Is the CCSD density matrix that of any state? HSiC⁻ with Si–H at 1.8 Å, (10e, 9o)

The model geometry is linear, with these bond lengths in Å: Si–C 1.69; Si–H 1.52. From there Si–H is set to 1.8 Å, the pieces moving rigidly. H is the Coulomb Hamiltonian of 10 electrons in the 9 natural orbitals of a ¹A₁ CASSCF/cc-pVDZ solution, with 6 inner orbitals (4 a₁, 1 b₁, 1 b₂) kept full. This finite model is defined by its integrals in double precision, and its lower bounds say nothing about the continuum.

Orbitals (C2v labels; main atomic weights):
1 (a₁): σ(Si–C); C 2s 62%, Si 3s 25%
2 (a₁): σ(Si–H); H 1s 36%, Si 3p 29%, Si 3s 25%
3 (b₁), 4 (b₂): π(Si–C); Si 3p 53%, C 2p 46%
5 (a₁): mixed σ; C 2p 48%, H 1s 18%, Si 3s 14%
6 (a₁): σ*(Si–C, Si–H); C 2p 34%, Si 3s 30%, H 1s 28%
7 (b₁), 8 (b₂): π*(Si–C); C 2p 54%, Si 3p 46%
9 (a₁): σ*(Si–C, Si–H); Si 3p 51%, C 2s 15%, H 1s 13%

The determinant Φ with occupations |222220000⟩ lies at −327.1322 hartree. E is H's lowest singlet eigenvalue, in millihartree (mEh) from there, and −E will be called the correlation energy. Which positivity conditions do the CCSD moments break, and does that take the CCSD energy below E?

Energy bounds are rounded outwards (lower ones down, upper ones up), and the Hartree–Fock, MP2, CCSD and CCSD(T) energies towards E. The bounds' gaps, and the percentages that follow, come from the printed numbers.

⟨H⟩ is linear in the one- and two-electron density matrices (the moments), so its minimum under conditions that every state obeys is a lower bound, here certified in interval arithmetic. The minimizing moments are called the optimum. With annihilators a, occupations n = a†a and their total N, ⟨B†B⟩ ≥ 0 for any linear combination B of monomials aa (D), a†a† (Q) or a†a (G). For aaa (T1) or a†aa (T2), the three-electron terms cancel in ⟨B†B + BB†⟩ ≥ 0. The moments are spin-invariant, and obey the sum rules ⟨X(N − 10)⟩ = ⟨XS_z⟩ = 0 for X = 1 or a†a.

Full CI (1,436 ¹A₁ functions) gives a state Ψ with the leading weights |222220000⟩ 0.822, |222202000⟩ 0.023, |221120110⟩ 0.021, |220220200⟩ 0.020, |222020020⟩ 0.020, |221211100⟩ 0.019. Ψ proves E ≤ −165.42 and is numerically exact, so a lower bound's gap to that is its own slack. MP2, CCSD (iterated from the CISD amplitudes) and CCSD(T) are floating-point values for the same H, on the restricted Hartree–Fock solution that Φ relaxes to. Its HOMO–LUMO gap is 0.39 hartree. In mEh from Φ, it lies at −5.69, MP2 at −151.35, CCSD at −158.38 and CCSD(T) at −162.68.

The CCSD moments are symmetrized matrix elements between its left (Λ) and right states. They obey the sum rules and give its energy, but since the two states differ, squares need not be positive. Like the optima, they are uncertified. In this selection, n with no arrow counts both spins, and S is an orbital's spin.
rounded mean of | Ψ | CCSD | DQG+T1+T2 | DQG
n₁ | 1.986 | 1.988 | 1.985 | 1.974
n₂ | 1.965 | 1.968 | 1.963 | 1.946
n₃, n₄ | 1.890 | 1.901 | 1.883 | 1.868
n₅ | 1.879 | 1.899 | 1.874 | 1.857
n₆ | 0.137 | 0.116 | 0.143 | 0.173
n₇, n₈ | 0.117 | 0.104 | 0.124 | 0.141
n₉ | 0.020 | 0.018 | 0.021 | 0.031
a†₆↑a†₆↓a₅↓a₅↑ | −0.156 | −0.144 | −0.158 | −0.159
a†₇↑a†₇↓a₃↓a₃↑ | −0.153 | −0.151 | −0.156 | −0.155
a†₆↑a†₆↓a₂↓a₂↑ | −0.061 | −0.061 | −0.061 | −0.067
S₃·S₇ | −0.021 | −0.018 | −0.020 | −0.024
S₅·S₆ | −0.018 | −0.015 | −0.018 | −0.018

An eigenvalue is the least value of a condition's mean square over B with coefficients of norm 1. For the CCSD moments:
condition | eigenvalue | its operator B
D | −0.00085 | 0.70 a₇↓a₇↑ − 0.70 a₈↓a₈↑ + 0.10 a₃↓a₃↑ − 0.10 a₄↓a₄↑
Q | −0.00097 | 0.70 a†₃↑a†₃↓ − 0.70 a†₄↑a†₄↓ + 0.10 a†₇↑a†₇↓ − 0.10 a†₈↑a†₈↓
G | −0.00076 | 0.70 a†₃↑a₇↓ + 0.70 a†₄↑a₈↓ + …
T1 | −0.00039 | 0.77 a₆↓a₆↑a₂↑ − 0.43 a₆↓a₆↑a₅↑ − 0.24 a₆↓a₆↑a₁↑ + 0.19 a₉↑a₆↑a₂↓ − 0.16 a₉↓a₆↑a₂↑ + …
T2 | −0.0010 | 0.29 n₆↓a₆↑ + 0.21 n₇↓a₆↑ + 0.21 n₈↓a₆↑ − 0.21 n₅↑a₆↑ − 0.21 a†₃↑a₇↑a₅↑ + …

CCSD violates D, for example on orbitals 3, 4 [π(Si–C)] and 7, 8 [π*(Si–C)]. Take B₁ = a₄↓a₃↑, B₂ = a₄↑a₃↓ and B₃ = a₈↓a₇↑.
rounded mean of | Ψ | CCSD
B₁†B₁ = n₃↑n₄↓ | 0.9049 | 0.9114
B₂†B₂ = n₃↓n₄↑ | 0.9049 | 0.9114
B₃†B₃ = n₇↑n₈↓ | 0.0157 | 0.0103
B₁†B₂ = a†₃↑a†₄↓a₄↑a₃↓ | −0.0087 | −0.0093
B₁†B₃ = a†₃↑a†₄↓a₈↓a₇↑ | 0.0912 | 0.0856
B₂†B₃ = a†₃↓a†₄↑a₈↓a₇↑ | −0.0498 | −0.0516
For B = 2B₁ − B₂ − 19B₃, the last column gives ⟨B†B⟩ = 4×0.9114 + 0.9114 + 361×0.0103 + 4×0.0093 − 76×0.0856 − 38×0.0516 = −0.1539, against 1.4034 in Ψ.

CCSD violates Q, for example on orbitals 3 [π(Si–C)], 5 [mixed σ] and 7 [π*(Si–C)]. Take B₁ = a†₇↑a†₇↓, B₂ = a†₃↑a†₃↓ and B₃ = a†₅↑a†₅↓.
rounded mean of | Ψ | CCSD
B₁†B₁ = (1−n₇↑)(1−n₇↓) = 1 − n₇↑ − n₇↓ + n₇↑n₇↓ | 0.9153 | 0.9237
B₂†B₂ = (1−n₃↑)(1−n₃↓) = 1 − n₃↑ − n₃↓ + n₃↑n₃↓ | 0.0290 | 0.0253
B₃†B₃ = (1−n₅↑)(1−n₅↓) = 1 − n₅↑ − n₅↓ + n₅↑n₅↓ | 0.0320 | 0.0244
B₁†B₂ = a₇↓a₇↑a†₃↑a†₃↓ = a†₃↑a†₃↓a₇↓a₇↑ | −0.1534 | −0.1510
B₁†B₃ = a₇↓a₇↑a†₅↑a†₅↓ = a†₅↑a†₅↓a₇↓a₇↑ | −0.0327 | −0.0326
B₂†B₃ = a₃↓a₃↑a†₅↑a†₅↓ = a†₅↑a†₅↓a₃↓a₃↑ | 0.0105 | 0.0109
For B = B₁ + 6B₂ − B₃, the last column gives ⟨B†B⟩ = 0.9237 + 36×0.0253 + 0.0244 − 12×0.1510 + 2×0.0326 − 12×0.0109 = −0.0187, against 0.0899 in Ψ.

CCSD violates G, for example on orbitals 3, 4 [π(Si–C)] and 7, 8 [π*(Si–C)]. Take B₁ = a†₇↑a₄↓ and B₂ = a†₃↑a₈↓.
rounded mean of | Ψ | CCSD
B₁†B₁ = n₄↓(1−n₇↑) = n₄↓ − n₄↓n₇↑ | 0.8994 | 0.9061
B₂†B₂ = (1−n₃↑)n₈↓ = n₈↓ − n₃↑n₈↓ | 0.0131 | 0.0077
B₁†B₂ = a†₄↓a₇↑a†₃↑a₈↓ = −a†₃↑a†₄↓a₈↓a₇↑ | −0.0912 | −0.0856
In the last column the cross term's size exceeds the Cauchy–Schwarz limit √(0.9061×0.0077) = 0.0835. For B = B₁ + 10B₂, ⟨B†B⟩ = 0.9061 + 100×0.0077 − 20×0.0856 = −0.0359, against 0.3854 in Ψ.

The lower bounds L are:
conditions | L | gap over −E | seconds
DQ | −1537.45 | 829% | 0.2
DQG | −192.41 | 16% | 0.3
DQG+T1 | −181.07 | 9.5% | 0.5
DQG+T1+T2 | −167.81 | 1.4% | 4.1
Each comes with an identity ⟨H⟩ − L = a sum of squares, which holds for any moments that obey the sum rules. Split by condition, the certificates found give, in mEh:
certificate | moments | D | Q | G | T1 | T2 | rounding | ⟨H⟩ − L
DQ | Ψ | 223.60 | 1148.43 | – | – | – | 0.00 | 1372.03
DQ | CCSD | 224.61 | 1154.46 | – | – | – | 0.00 | 1379.07
DQG | Ψ | 1.58 | 7.86 | 17.54 | – | – | 0.01 | 26.99
DQG | CCSD | 1.59 | 8.44 | 23.99 | – | – | 0.01 | 34.03
DQG+T1 | Ψ | 0.16 | 1.55 | 6.78 | 7.15 | – | 0.01 | 15.65
DQG+T1 | CCSD | 0.23 | 2.13 | 14.10 | 6.23 | – | 0.00 | 22.69
DQG+T1+T2 | Ψ | 0.00 | 0.07 | 0.58 | 0.01 | 1.73 | 0.00 | 2.39
DQG+T1+T2 | CCSD | 0.00 | 0.21 | 3.18 | 0.01 | 6.03 | 0.00 | 9.43

CCSD is at least 7.04 mEh above E (about 4.3% of −E), although no state has its moments. CCSD(T) is at least 2.74 mEh above E (about 1.7% of −E). MP2 is at least 14.07 mEh above E (about 8.5% of −E).